How small can Cm⁷⁺ be?

The curium ion Cm⁷⁺ has 89 electrons and a fixed nucleus, with H = Σᵢ(−½∇ᵢ² − 96/rᵢ) + W (continuum, nonrelativistic, atomic units), where W sums 1/rᵢⱼ over 3916 pairs. What do bounds on energies prove about ⟨Σrᵢ⟩, ⟨Σrᵢ²⟩ and ⟨Σ1/rᵢ²⟩ in an exact ground state, of energy E?

Bounds are rounded outwards (lower ones down, upper ones up), as are the two percentages that pin ⟨Σ1/rᵢ²⟩. The gap and percentages come from the printed numbers.

The Hartree–Fock determinant [Xe] 4f¹⁴ 5d¹⁰ 5f⁶ 6s² 6p³ ¹⁰F° gives E ≤ −28381. So for an observable A and any number t, a lower bound L on H + tA gives, in the ground state, t⟨A⟩ ≥ L − E ≥ L + 28381. Smearing the 89 electrons to Gaussians of width s lowers their repulsion, and their difference from a screening charge (charges q shaped like exp(−r²/a²)) has a positive Coulomb energy. Dropping that square gives Onsager's inequality W ≥ Σᵢu(rᵢ) − D, with u(r) = maxₛ[Σq erf(r/√(a² + s²))/r − 1/(√(2π)s)] and D = ΣΣqq′/√(π(a² + a′²)). That leaves independent electrons, whose lowest levels we add up. At t = 0, (q, a) = (3.5, 0.021), (14.8, 0.078), (36.3, 0.24), (33.5, 0.71) gives D ≤ 10695.17 (the unrounded sum of self-energies near 233, 1120, 2190, 631 and cross terms near 724, 595, 186, 2402, 783, 1831). At a few radii, with one term for each Gaussian and the smeared electron's self-energy last, adding the terms as rounded:

r | best s | u(r) | screened charge 96 − ru
0.01 | 0.011 | 157 + 211 + 170 + 53 − 36 = 555 | 90.5
0.03 | 0.016 | 104 + 200 + 169 + 53 − 25 = 501 | 81.0
0.1 | 0.035 | 35.0 + 133.5 + 159.8 + 52.8 − 11.4 = 369.7 | 59.0
0.3 | 0.082 | 11.7 + 49.3 + 109.6 + 49.9 − 4.9 = 215.6 | 31.3
1 | 0.29 | 3.50 + 14.80 + 36.29 + 31.32 − 1.38 = 84.53 | 11.5
3 | 1.2 | 1.17 + 4.93 + 12.09 + 11.14 − 0.33 = 29.00 | 9.0

Lower bounds on the filled levels of −½∇² − 96/r + u are 1s² −4067.96, 2s² −719.86, 2p⁶ −699.58, 3s² −188.54, 3p⁶ −178.07, 3d¹⁰ −157.94, 4s² −51.90, 4p⁶ −46.89, 4d¹⁰ −37.38, 4f¹⁴ −24.16, 5s² −14.36, 5p⁶ −12.32, 5d¹⁰ −8.67, 6s² −5.00, 5f³ −4.34, 6p⁶ −4.34, so E ≥ −18133.60 − 10695.17 ≥ −28829. That gap, 448 or 1.6% of the upper bound's size, gets divided by t, so t can't be small, while a large t distorts the atom.

The virial theorem puts the kinetic energy at T ≤ 28829. Hardy's inequality gives ⟨Σ1/rᵢ²⟩ ≤ 8T ≤ 230632. Filling oscillator shells, 2 × 1.5 + 6 × 2.5 + 12 × 3.5 + 20 × 4.5 + 30 × 5.5 + 19 × 6.5 = 438.5, gives ⟨Σrᵢ²⟩ ≥ 438.5²/2T ≥ 3.3. Filling hydrogenic ones gives ⟨Σ1/rᵢ⟩ ≤ 2√((2/2 + 8/8 + 18/18 + 32/32 + 29/50)T) ≤ 727, so ⟨Σrᵢ⟩ ≥ 89²/727 ≥ 10.8. Adding tA to the one-electron potential, and refitting the screening, gives, around the best t:

A | t | L | ⟨A⟩
Σ1/rᵢ² | −0.015 | −29620 | ≤ 82600
Σ1/rᵢ² | −0.03 | −30532 | ≤ 71700
Σ1/rᵢ² | −0.07 | −33968 | ≤ 79815
Σ1/rᵢ² | 0.03 | −27510 | ≥ 29033
Σ1/rᵢ² | 0.07 | −26119 | ≥ 32314
Σ1/rᵢ² | 0.15 | −24063 | ≥ 28786
Σrᵢ | 70 | −26602 | ≥ 25.4
Σrᵢ | 150 | −24424 | ≥ 26.3
Σrᵢ | 300 | −20785 | ≥ 25.3
Σrᵢ² | 70 | −27663 | ≥ 10.2
Σrᵢ² | 150 | −26708 | ≥ 11.1
Σrᵢ² | 300 | −25279 | ≥ 10.3

With the term 150r², (q, a) = (2.2, 0.017), (8.9, 0.054), (24.6, 0.15), (53.1, 0.37) gives D ≤ 13166.69 and, per electron, the lower bounds 1s² −4020.30, 2s² −673.83, 2p⁶ −653.11, 3s² −145.28, 3p⁶ −134.65, 3d¹⁰ −114.13, 4s² −6.93, 4p⁶ −1.96, 4d¹⁰ 7.36, 4f¹⁴ 19.85, 5s² 50.77, 5p⁶ 53.25, 5d¹⁰ 57.56, 5f¹¹ 62.14, so H + tA ≥ −13540.62 − 13166.69 ≥ −26708. Hence ⟨Σrᵢ²⟩ ≥ (−26708 + 28381)/150 ≥ 11.1. Compared with t = 0, this filling has 8 more in 5f, with 2 fewer in 6s and 6 fewer in 6p.

With the term 150r, (q, a) = (2.5, 0.018), (8.7, 0.056), (27, 0.15), (50.9, 0.38) gives D ≤ 13387.56 and, per electron, the lower bounds 1s² −4009.93, 2s² −658.22, 2p⁶ −638.59, 3s² −121.69, 3p⁶ −111.70, 3d¹⁰ −92.65, 4s² 25.04, 4p⁶ 29.77, 4d¹⁰ 38.52, 4f¹⁴ 50.05, 5s² 84.72, 5p⁶ 87.07, 5d¹⁰ 91.20, 5f¹¹ 95.80, so H + tA ≥ −11035.66 − 13387.56 ≥ −24424. Hence ⟨Σrᵢ⟩ ≥ (−24424 + 28381)/150 ≥ 26.3.

The term −0.03/r² lowers the effective l of s states to √(¼ − 0.06) − ½ = −0.064. Then (q, a) = (3.5, 0.02), (14, 0.075), (36.3, 0.23), (34.4, 0.71) gives D ≤ 10781.47 and, per electron, the lower bounds 1s² −4707.56, 2s² −787.13, 2p⁶ −717.22, 3s² −203.65, 3p⁶ −181.65, 3d¹⁰ −159.35, 4s² −56.25, 4p⁶ −48.05, 4d¹⁰ −37.92, 4f¹⁴ −24.35, 5s² −15.62, 5p⁶ −12.67, 5d¹⁰ −8.82, 6s² −5.23, 5f⁹ −4.38, so H + tA ≥ −19749.64 − 10781.47 ≥ −30532. Hence ⟨Σ1/rᵢ²⟩ ≤ (−30532 + 28381)/(−0.03) ≤ 71700.

For comparison, per electron in the determinant's (not canonical) orbitals:

subshell | ⟨1/r²⟩ | ⟨r⟩ | ⟨r²⟩
1s | 18254 | 0.0157 | 0.000331
2s | 2078 | 0.0657 | 0.00506
2p | 695 | 0.0554 | 0.00371
3s | 491 | 0.163 | 0.0303
3p | 165 | 0.154 | 0.0276
3d | 96.8 | 0.134 | 0.0208
4s | 136 | 0.345 | 0.134
4p | 45.5 | 0.344 | 0.134
4d | 25.8 | 0.338 | 0.131
4f | 16.0 | 0.322 | 0.120
5s | 36.2 | 0.702 | 0.550
5p | 11.8 | 0.730 | 0.596
5d | 5.99 | 0.800 | 0.724
5f | 2.62 | 1.02 | 1.21
6s | 7.86 | 1.49 | 2.44
6p | 2.57 | 1.58 | 2.78
sum over all 89 | 49043 | 41.4 | 36.9

So ⟨Σ1/rᵢ²⟩, of which 1s supplies 74%, is pinned between 65% and 147% of the determinant's value. The bound on ⟨Σrᵢ⟩ reaches 64% (from T alone, 26%), and that on ⟨Σrᵢ²⟩, of which 6p supplies 23%, reaches 30% (from T alone, 8.9%). Neither gets an upper bound, since for t < 0 the energy is unbounded below.